Electron capture from Li²⁺ (n = 3) into Si¹³⁺ (n = 11)

An electron in ℝ³ has H = −½Δ − 14/r_A − 3/r_B in atomic units, with A and B fixed R apart. In ξ = (r_A+r_B)/R and η = (r_B−r_A)/R, the level 12nσ of SiLi¹⁶⁺ has axial angular momentum m = 0, one node in ξ and 10 nodes in η, and 13oσ has one more in η (the names are those of the united atom). How close do their energies E come for 25 ≤ R ≤ 40?

Bounds are rounded outwards (lower ones down, upper ones up). Percentages and the tables' bounds on the gap come from the printed numbers.

A's n = 11 parabolic state with n₁ = 1, n₂ = 9 has E ≈ −98/121 − 3/R − 198/(7R²) − 244.5/R³, and B's n = 3 state with n₂ = 1 has E ≈ −1/2 − 14/R + 56/R³. To order 1/R these uncertified curves meet at 11/(75/242) = 35.5, and with all their terms at 31.6. Their combinations have 9 + 1 = 10 or 11 nodes in η.

With E = −2p²/R², 2r_Ar_B(H−E) is the sum of X = −∂(ξ²−1)∂ + p²(ξ²−1) − 17Rξ on ξ > 1 and Y = −∂(1−η²)∂ + p²(1−η²) − 11Rη on |η| < 1. Both levels use X's second eigenvalue α, with Y's eleventh or twelfth β. Those never coincide, so 12nσ and 13oσ can't cross. As α + β grows with p and vanishes at a level, the level is above a trial energy exactly when α + β > 0 there. On Laguerre and Legendre series, X and Y are diagonal plus a sum of squares. Dropping the squares beyond a cut gives exact floors under α and β, and zeroing the coefficients beyond it gives ceilings.
At R = 31.466 and p = 21.633, 12nσ has α ≤ −441.3949 and β ≤ 441.3926, so α + β ≤ −0.0023, and 13oσ has α ≥ −441.395 and β ≥ 441.404, so α + β ≥ 0.009. In Y, 468.0(1−η²) − 346.1η crests at η = −0.37 with the value 532.0, 90.6 above 12nσ's β ≈ 441.4, so the electron has to tunnel from B to A.

At 31.466, cuts at N Laguerre and L Legendre terms give:
N | L | 12nσ | 13oσ | apart by at least | time
4 | 27 | [−1.14, −0.94] | [−0.97, −0.91] | overlap | 20 ms
4 | 30 | [−0.958, −0.945] | [−0.948, −0.941] | overlap | 30 ms
4 | 33 | [−0.9474, −0.9452] | [−0.9466, −0.9451] | overlap | 30 ms
5 | 36 | [−0.945353, −0.945330] | [−0.945311, −0.945289] | 0.000019 | 30 ms
6 | 36 | [−0.9453351, −0.9453318] | [−0.9452937, −0.9452907] | 0.0000381 | 30 ms
6 | 39 | [−0.9453326, −0.9453323] | [−0.9452915, −0.9452912] | 0.0000408 | 30 ms

From 25 to 40 the two trade places. The last column has each one's probability (uncertified) of being on B's side of the crest in Y's potential.
R | 12nσ | 13oσ | gap ≤ | on B
25 | [−1.063, −1.062] | [−1.004, −1.003] | 0.060 | >0.99, 0.01
31.455 | [−0.945473, −0.945472] | [−0.945376, −0.945375] | 9.8×10⁻⁵ | 0.95, 0.05
31.462 | [−0.945379, −0.945378] | [−0.945327, −0.945326] | 5.3×10⁻⁵ | 0.81, 0.19
31.466 | [−0.94533235, −0.94533234] | [−0.94529126, −0.94529125] | 4.11×10⁻⁵ | 0.49, 0.51
31.47 | [−0.945298, −0.945297] | [−0.945245, −0.945244] | 5.4×10⁻⁵ | 0.19, 0.81
31.48 | [−0.94523, −0.94522] | [−0.94511, −0.94510] | 0.00013 | 0.03, 0.97
40 | [−0.908, −0.907] | [−0.850, −0.849] | 0.059 | <0.01, >0.99

A table says nothing between its rows, but the product RE falls as R grows, by the virial theorem. So on a stretch [x, y] the gap is at least (y × 13oσ's floor at y − x × 12nσ's ceiling at x)/y. For instance,
on [37.7, 40], (37.7×0.915 − 40×0.85)/40 ≥ 0.0123;
on [36, 37.7], (36×0.922 − 37.7×0.872)/37.7 ≥ 0.00842;
on [34.8, 36], (34.8×0.927 − 36×0.889)/36 ≥ 0.00710;
on [31.46646, 31.46712], (31.46646×0.945327 − 31.46712×0.94528)/31.46712 ≥ 2.71×10⁻⁵;
on [31.46582, 31.46646], (31.46582×0.945334 − 31.46646×0.945287)/31.46646 ≥ 2.77×10⁻⁵;
on [31.46517, 31.46582], (31.46517×0.945341 − 31.46582×0.945294)/31.46582 ≥ 2.74×10⁻⁵;
on [26.1, 27.6], (26.1×1.037 − 27.6×0.975)/27.6 ≥ 0.00564;
on [25, 26.1], (25×1.062 − 26.1×0.99)/26.1 ≥ 0.0272.
61 stretches prove a gap of at least 2.50×10⁻⁵, 92 stretches (3.4 s) prove 3.80×10⁻⁵, and 158 stretches (5.5 s) prove 4.05×10⁻⁵. So the least gap is in [4.05×10⁻⁵, 4.11×10⁻⁵], which fixes it to 1.5%; its top end is 0.0082% of Li²⁺'s n = 3 binding energy.

The slopes of the two series differ by 11/R² − 56.6/R³ − 901/R⁴ = 0.00836 at R = 31.5. With that, Landau–Zener theory (no bound) gives even odds of capture in one passage at the radial speed π(4.11×10⁻⁵)²/(2 ln 2 × 0.00836) = 4.6×10⁻⁷.